Is there a gap in a qutrit chain with the moves 11 ↔ 20 and 12 ↔ 21?

Each site of an infinite chain has the states |0⟩, |1⟩, |2⟩, and H = Σhᵢ, where hᵢ acts on 2 consecutive sites as 2P₁ + P₂ + P₃, with orthogonal projectors on
P₁: 3|11⟩ + 2|20⟩
P₂: 2|12⟩ − |21⟩
P₃: the span of |01⟩, |02⟩, |10⟩
Bound Δ, the infimum of the positive spectrum over all finite defects and domain walls between zero-energy states.

All bounds are rounded outwards (lower ones down, upper ones up). The percentage width comes from the printed bounds, as does the percentage after “at least”, which is rounded down.

The moves conserve the count N(1) + 2N(2). Up to period 3, the repeating patterns on which no term acts are 0 and 2.

Upper bounds. H maps a finite defect in such patterns only to other shapes and positions of it, and any positive level among these is at least Δ (z is the Bloch phase per step, tried at ±1). A search of hundreds of defects for low levels gave these examples:
- …000 2 000… and …000 11 000… form a closed class, which stays in place. On it 13H = [[21,12], [12,44]]. Here the lowest level is (65 − √1105)/26 ≤ 1.222.
- …000 222… cannot move. On it H = 1.
- …222 1 222… only hops, in steps of 1. On it 5H = 5 − 2z − 2z⁻¹. At z = 1 this is 1/5.

On 3 sites, h₁+h₂ splits the strings on which it acts into connected classes:
001 (and 3 more with this spectrum): 1
010 (and 2 more with this spectrum): 2
011 020: [[31,12], [12,21]]/13, eigenvalues 1, 3
012 021: [[9,−2], [−2,6]]/5, eigenvalues 1, 2
110 200: [[31,12], [12,8]]/13, characteristic polynomial 13x² − 39x + 8, eigenvalues (39 − √1105)/26, (39 + √1105)/26
111 120 201 210: [[180,60,60,0], [60,92,0,−26], [60,0,105,0], [0,−26,0,78]]/65, characteristic polynomial 845x⁴ − 5915x³ + 13330x² − 11676x + 3312, eigenvalues 0.559, 1.16, 1.68, 3.60
112 121 202 211 220: [[142,−26,60,0,0], [−26,65,0,−26,0], [60,0,105,0,0], [0,−26,0,103,60], [0,0,0,60,40]]/65, characteristic polynomial 4225x⁵ − 29575x⁴ + 71149x³ − 68445x² + 22374x − 144, eigenvalues 0.00657, 0.698, 1.14, 2.23, …
122 212 221: [[4,−2,0], [−2,5,−2], [0,−2,1]]/5, eigenvalues 0, 3/5, 7/5

A short certificate, checked exactly, is M = 0.98{h₁,h₂} + 0.02{h₂,h₃} + {h₁,h₃} + ΣᵢΣ_P aᵢ(P) g(P) Pᵢ ≥ 0, where h = Σg(P) P:
projector | g | a₁, a₂, a₃ | g − Σa
P₁ | 2 | 1.55, 0.3, 0.05 | 0.1
P₂ | 1 | 0.53, 0.35, 0.02 | 0.1
P₃ | 1 | 0.01, 0.87, 0.02 | 0.1
The anticommutators have total weight 1 at each distance up to 2, as in H², and farther terms commute and have products ≥ 0. So the translates of M add up to at most H² − 0.1H, and Δ ≥ 0.1.

Lower bounds. Let εₘ be the least nonzero level of m consecutive terms with open ends. Terms more than 1 apart commute, so their products are ≥ 0, and ‖h‖ ≤ 2. Squaring the block and adding its translates, as Knabe did, then gives Δ ≥ (mεₘ − 2)/(m − 1), which no length below makes positive. More flexibly, a semidefinite program makes Σᵢⱼhᵢhⱼ/(m − |i − j|) − γΣhᵢ/m + Y⊗1 − 1⊗Y ≥ 0 on the block, where Y acts on the excited states of m − 1 terms, within each class of strings that they connect. Over all translates Y cancels and only distant products are missing, so H² ≥ γH and Δ ≥ γ.
m | largest matrix | εₘ ≥ | in the class of | unknowns in Y | γ | seconds
2 | 5 | 0.00656 | 112 | 5 | fails (≈ −0.81) | 0.02
3 | 12 | 0.00696 | 1122 | 44 | 0.199999 | 0.07
4 | 30 | 0.00698 | 11222 | – | not run | 0.03
5 | 76 | 0.00697 | 112222 | – | not run | 0.07
6 | 196 | 0.00697 | 1122222 | – | not run | 0.2

What mattered at m = 3. Each version of that inequality is limited by a worst block state (uncertified), whose products at distance 0, 1, … add up to about the best γ, in units of its energy. With Y = 0 it has 2, 42, 56% of its energy on successive terms, whereas Y forces equal shares.
version | % of its energy in the leading parts of h | products by distance | γ
Y = 0 | P₂: 48, P₁: 34, P₃: 18 | 1.344, −2.004, 0.050 | none
no products beyond distance 1 | P₃: 52, P₁: 29, P₂: 19 | 1.2904, −1.2071 | 0.0832
full | P₂: 100 | 1.000, −0.800, ≈0 | 0.199999

So 0.199999 ≤ Δ ≤ 1/5, a width of under 0.001% of the upper bound. The level ε₆ ≤ 0.00698, with ≈0, ≈0, <1, 3, 39, 58% of its energy on successive terms, lies at least 96% below Δ: the ends put it inside the bulk gap.